Lower bounds from smaller clusters, for charges (+4, −1, −1, −2) of masses (3, 2, 1, 1) in a plane

Four point charges move in a continuous plane, with H = Σ pᵢ²/2mᵢ + Σᵢ<ⱼ qᵢqⱼ/rᵢⱼ and ħ = 1. Particles 1 to 4 have charges +4, −1, −1, −2 and masses 3, 2, 1, 1. E is the bottom of the spectrum, at zero total momentum. Labels such as 12 name groups of particles. Bound E by splitting H.

Bounds are rounded outwards (lower ones down, upper ones up). Gaps, and percentages of them, come from the printed numbers.

If H is split into pieces, E is at least the sum of their ground energies. An attraction −g/r with kinetic energy νk²/2, where the momentum k is conjugate to the separation, has the ground energy −2g²/ν. An isolated pair has ν = 1/mᵢ + 1/mⱼ:
attracting pairs | g | ν | energy alone
12 | 4 | 5/6 | −38.4
13 | 4 | 4/3 | −24
14 | 8 | 4/3 | −96

Drop the repulsions (23, 24, 34) and divide each particle's kinetic energy equally among its attractions. Rounded down, the pairs get ν₁₂ = 11/18; ν₁₃ = ν₁₄ = 10/9, so E ≥ −2[16/(11/18) + 16/(10/9) + 64/(10/9)] ≥ −196.37. Better, particle 1 gives 0.33 to 12 and 0.67 to 14. Then ν₁₂ = 0.61; ν₁₃ = 1; ν₁₄ = 1.223, and E ≥ −2[16/0.61 + 16/1 + 64/1.223] ≥ −189.12.

At zero total momentum p₁ can be eliminated, and any combination Σcₙpₙ with cⱼ − cᵢ = 1 (and c₁ = 0) is conjugate to the separation of i and j. A semidefinite program picks
k₁₂ = p₂ + 0.228p₃ + 0.124p₄, ν₁₂ = 0.782
k₁₃ = 0.09p₂ + p₃ + 0.052p₄, ν₁₃ = 1.246
k₁₄ = 0.175p₂ + 0.187p₃ + p₄, ν₁₄ = 1.317
To three decimals, Σνk² is 0.832p₂² + 1.333p₃² + 1.332p₄² + 0.667p₂·p₃ + 0.667p₂·p₄ + 0.666p₃·p₄, and twice the kinetic energy is 0.833p₂² + 1.333p₃² + 1.333p₄² + 0.667p₂·p₃ + 0.667p₂·p₄ + 0.667p₃·p₄. Unrounded, the latter minus the former is positive semidefinite. So E ≥ −2[16/0.782 + 16/1.246 + 64/1.317] ≥ −163.80.

A triple can also keep part of a repulsion. Each takes a positive part of the kinetic form, which fixes its three ν (rounded here, with their shares of the isolated values; the rest of each is spent in triples that lack that pair). Its energy is at least inf (hφ)/φ for its Hamiltonian h and any φ > 0 (Barta). Here log φ is a polynomial of 255 terms in compactified distances, and Bernstein expansions verify the infimum. With optimized shares:
123: potential −0.92/r₁₂ − 1.36/r₁₃ + 1/r₂₃, with ν₁₂ = 0.2198 (26%), ν₁₃ = 0.5023 (38%), ν₂₃ = 0.3819 (25%). Its pair 12 alone would have −7.702, and the triple is above −9.216.
124: potential −3.08/r₁₂ − 5.28/r₁₄ + 2/r₂₄, with ν₁₂ = 0.6085 (73%), ν₁₄ = 0.8740 (66%), ν₂₄ = 0.9236 (62%). Its pair 14 alone would have −63.79, and the triple is above −73.335.
134: potential −2.64/r₁₃ − 2.72/r₁₄ + 2/r₃₄, with ν₁₃ = 0.8021 (60%), ν₁₄ = 0.4589 (34%), ν₃₄ = 0.8520 (43%). Its pair 14 alone would have −32.24, and the triple is above −34.674.
So E ≥ −9.216 − 73.335 − 34.674 ≥ −117.23.

From above, 200 correlated Gaussians give E ≤ −115.62, in ball arithmetic. Relative to that energy:
pieces | E ≥ | gap | seconds
pairs, equal shares | −196.37 | 70% | –
pairs, tuned shares | −189.12 | 64% | –
pairs, mixed momenta | −163.80 | 42% | 0.03
triples | −117.23 | 1.4% | 96
Thus −117.23 ≤ E ≤ −115.62, from the row for triples. Triples close 97% of the gap that pairs leave.

The rest is uncertified. The triples' own trial energies add up to −116.50, so up to about 45% of their gap comes from bounding them, and the rest from the splitting. With the repulsions dropped, the best triples would give about −163. In the Gaussian state the repulsion is 4.57 (23), 19.9 (24) and 10.1 (34), or 72% of the pairs' gap of 48.18. Each triple's mean in that state exceeds its bound. The last column is the loss, relative to |E|, of the best splitting without that triple and its copies.
triple | mean | excess, over all copies | loss without it
123 | −8.802 | 0.414 | 4.6%
124 | −72.738 | 0.597 | 20%
134 | −34.088 | 0.586 | 12%

The relaxations' optimal ⟨1/r⟩, beside the Gaussian state's:
pairs | coupling | pairs' optimum | triples' optimum | Gaussians
12 | −4 | 20.5 | 15 | 14.8
13 | −4 | 12.8 | 6.6 | 6.09
14 | −8 | 24.3 | 23 | 22.8
23 | +1 | dropped | 4.4 | 4.57
24 | +2 | dropped | 9.6 | 9.95
34 | +2 | dropped | 5.0 | 5.04